Density-matrix conditions for a ring of 6 sites in the Hubbard model

The six sites have one orbital each, and the six bonds are 1–2–3–4–5–6 and 1–6. The Hamiltonian is H = −t Σ hᵢⱼ + U Σ nᵢ↑nᵢ↓, where hᵢⱼ = Σσ (c†ᵢσ cⱼσ + h.c.) hops along a bond. Here t = 1 and U = 3, so energies are in units of t.

We bound E₀, the lowest energy of this finite lattice model with four electrons and any spin, by minimizing ⟨H⟩ under conditions that every two-electron density matrix obeys. The dual solutions are verified in interval arithmetic.

Bounds are rounded outwards (lower ones down, upper ones up, after a tiny safety margin that can shift even round values). Gaps, gains and their percentages come from the printed numbers.

The one-electron levels are ±2 and ±1 (twice), so four free electrons leave an open shell, with two in the two orbitals at −1. The best determinant found, with Sᶻ = 1, gives E₀ ≤ −4.499 and a numerical eigenvector of spin 1 over 225 determinants gives E₀ ≤ −4.913, a correlation energy of 0.414.

Averaged over spin rotations and the 12 permutations of the sites that preserve H, the one- and two-electron density matrices have 50 distinct entries, which fix ⟨H⟩ and are tied by ⟨Σnᵢ⟩ = 4 and ⟨c†c(Σnᵢ − 4)⟩ = 0. Condition D asks for ⟨A†A⟩ ≥ 0 for every combination A of products cc, which gives blocks of 21 singlet and 15 triplet pairs. Alone, it lets all 6 electron pairs take the ground state of two electrons with the one-body terms divided by 3. That energy is at least −1.1955 for a singlet and −1.0001 for a triplet, so E₀ ≥ 6×(−1.1955) = −7.1730. This puts 3.48 electrons in one orbital.

Q does the same for c†c†, and G for c†c less a constant, with 36 charge and 36 spin operators. T1 and T2 ask for ⟨A†A + AA†⟩ ≥ 0 with A made of ccc or of c†cc, in which three-electron terms cancel; T2 has 216 spin-½ and 90 spin-3/2 operators. Symmetry splits the blocks further.

conditions | largest block | seconds | E₀ ≥ | gap/correlation energy
DQ | 8 | 0.04 | −5.343 | 104%
DG | 10 | 0.07 | −5.103 | 46%
DQG | 10 | 0.07 | −5.063 | 36%
DQG + T1 | 18 | 0.1 | −5.016 | 25%
DQG + T2 terms within a bond | 11 | 0.09 | −5.063 | 36%
DQG + T2 terms on any two sites | 26 | 0.1 | −5.039 | 30%
DQG + T1 + T2 | 56 | 0.5 | −4.937 | 5.8%

The optima found violate the missing conditions by these lowest eigenvalues, for A with a unit vector of coefficients over distinct products of spin orbitals.

optimum | Q (singlet, triplet) | G (charge, spin) | T1 (spin ½, 3/2) | T2 (spin ½, 3/2)
D | −0.86, −0.86 | −0.66, −3.5 | −0.98, −0.98 | −3.5, −3.5
DQ | imposed | −0.11, −0.061 | −0.072, −0.027 | −0.16, −0.12
DG | −0.086, ≥ 0 | imposed | −0.099, ≥ 0 | −0.14, −0.017
DQG | imposed | imposed | −0.033, −0.00015 | −0.062, −0.022
DQG + T1 | imposed | imposed | imposed | −0.024, −0.016

A most violated T2 operator at the DQG optimum has 0%, 41% and 59% of its weight on one, two and three sites. Of the 0.126 that T1 and T2 gain together, T1 alone brings 37% and T2 within bonds 0%. Taking one block out of DQG lowers its unrounded bound by 0.422 for D's singlets, 0.138 for G's spin block, 0.040 for Q's singlets, 0.039 for G's charge block and 0.012 for D's triplets, and by under 0.001 for Q's triplets. Some of the uncertified optimal moments compare with the symmetry-averaged trial state's as follows.

moment | DQ | DQG | all five | trial state
⟨n₁↑n₁↓⟩ | 0.016 | 0.029 | 0.039 | 0.041
⟨h₁₂⟩ | 0.939 | 0.931 | 0.939 | 0.941
⟨S₁·S₂⟩ | −0.135 | −0.100 | −0.098 | −0.091
natural occupation 1 | 1.947 | 1.896 | 1.907 | 1.904
natural occupation 2 | 0.957 | 0.982 | 0.986 | 0.990
natural occupation 3 | 0.957 | 0.982 | 0.986 | 0.990
natural occupation 4 | 0.053 | 0.057 | 0.046 | 0.045

As U varies, the first three rungs give these lower bounds.

U | best determinant | trial spin | E₀ ≤ | DQ | DG | DQG | last gap/correlation energy
−4 | −10.034 | 0 | −10.898 | −25.273 | −10.970 | −10.970 | 8.3%
1 | −5.499 | 1 | −5.549 | −5.653 | −5.585 | −5.574 | 50%
2 | −4.999 | 1 | −5.191 | −5.463 | −5.301 | −5.273 | 43%
4 | −4.063 | 1 | −4.698 | −5.261 | −4.962 | −4.914 | 34%
8 | −3.324 | 1 | −4.207 | −5.096 | −4.671 | −4.613 | 46%
16 | −3.070 | 1 | −3.864 | −4.987 | −4.479 | −4.422 | 70%